Inner projections for a two-electron quantum dot, with screened Coulomb repulsion

Two electrons in ℝ² have H = ½(p₁² + p₂² + r₁² + r₂²) + V in oscillator units, with V = 30/(0.25r + r³) at distance r. E is the lowest level with relative angular momentum 2 (a singlet) and an unexcited centre of mass.

Bounds are rounded outwards (lower ones down, upper ones up). Gaps come from the printed numbers.

Write the state as f(r) times the free r² exp(−r²/4). On f, H = 4 + K + V, and means ⟨…⟩ have the weight r⁵ exp(−r²/2). Here Krᵏ = k rᵏ − k(k + 4) rᵏ⁻², so Kr = −5/r + r and Kr² = −12 + 2r². Its levels are 0, 2, 4, … ⟨Krᵏ⟩ = 0 and ⟨r⟩ = μ = (15/8)√(π/2) ≈ 2.349964 give ⟨r⁻¹⟩ = (1/5)μ, ⟨r²⟩ = 6, ⟨r³⟩ = 7μ, ⟨r⁴⟩ = 48, ⟨r⁵⟩ = 63μ, ⟨r⁶⟩ = 480 and ⟨r⁷⟩ = 693μ.

Schwarz's inequality gives V ≥ |g⟩⟨g|/⟨g²/V⟩ for any g. Choosing g = (K − ε)f makes this weaker repulsion solvable: it lifts as many of K's levels above ε as the quadratic form G = ⟨fg⟩ + ⟨g²/V⟩ has negative directions. Try f = 1 + 24r, with Kf = −120/r + 24r and 1/V = (0.25r + r³)/30:
⟨f²⟩ = ⟨1 + 48r + 576r²⟩ = 1 + 48μ + 3456 = 3457 + 48μ
⟨f Kf⟩ = ⟨−120/r − 2880 + 24r + 576r²⟩ = −24μ − 2880 + 24μ + 3456 = 576
⟨(0.25r + r³)f²⟩ = ⟨(1/4)r + 12r² + 145r³ + 48r⁴ + 576r⁵⟩ = (1/4)μ + 72 + 1015μ + 2304 + 36288μ = 2376 + (149213/4)μ
⟨(0.25r + r³)f Kf⟩ = ⟨−30 − 720r − 114r² − 2736r³ + 24r⁴ + 576r⁵⟩ = 438 + 16416μ
⟨(0.25r + r³)(Kf)²⟩ = ⟨3600/r + 12960r − 5616r³ + 576r⁵⟩ = 720μ + 12960μ − 39312μ + 36288μ = 10656μ.
So G ≈ 1410.7 − 6170.8ε + 3001.2ε², negative from 0.262 to 1.794. Hence E − 4 ≥ 1.794.

At ε = 1.856, one level must be lifted:
f = 1 − 11r + 13r²
g = 55/r − 157.856 + 9.416r + 1.872r²
⟨fg⟩ ≈ ⟨55/r − 762.856 + 2460.832r − 2153.832r² + 101.816r³ + 24.336r⁴⟩ ≈ −5034.16
⟨g²/V⟩ ≈ ⟨25.20833/r − 144.7013 + 317.119r − 601.8622r² + 860.9563r³ − 91.93369r⁴ − 16.71586r⁵ + 1.175117r⁶ + 0.1168128r⁷⟩ ≈ 5030.43.
G ≈ −3.73 < 0, so E − 4 ≥ 1.856. Bazley's projection on 1, 2, 4, 8 and 16 of K's eigenfunctions gives 1.760, 1.8538, 1.8557, 1.85744 and 1.8576648.

Building f from the first n of 1, r, r², …, with Rayleigh–Ritz in the same, encloses E − 4. Gaps are relative to V's shift of this level, about 1.86.
n | lower | upper | gap | time
2 | 1.79 | 1.99 | 11% | 60 ms
3 | 1.8568 | 1.8580 | 0.065% | 10 ms
4 | 1.85762 | 1.85775 | 0.0070% | 10 ms
6 | 1.857648 | 1.857684 | 0.0019% | 20 ms
8 | 1.8576696 | 1.8576714 | 9.7×10⁻⁵% | 30 ms
12 | 1.857671158 | 1.857671195 | 2.0×10⁻⁶% | 80 ms
So 5.857671158 ≤ E ≤ 5.857671195.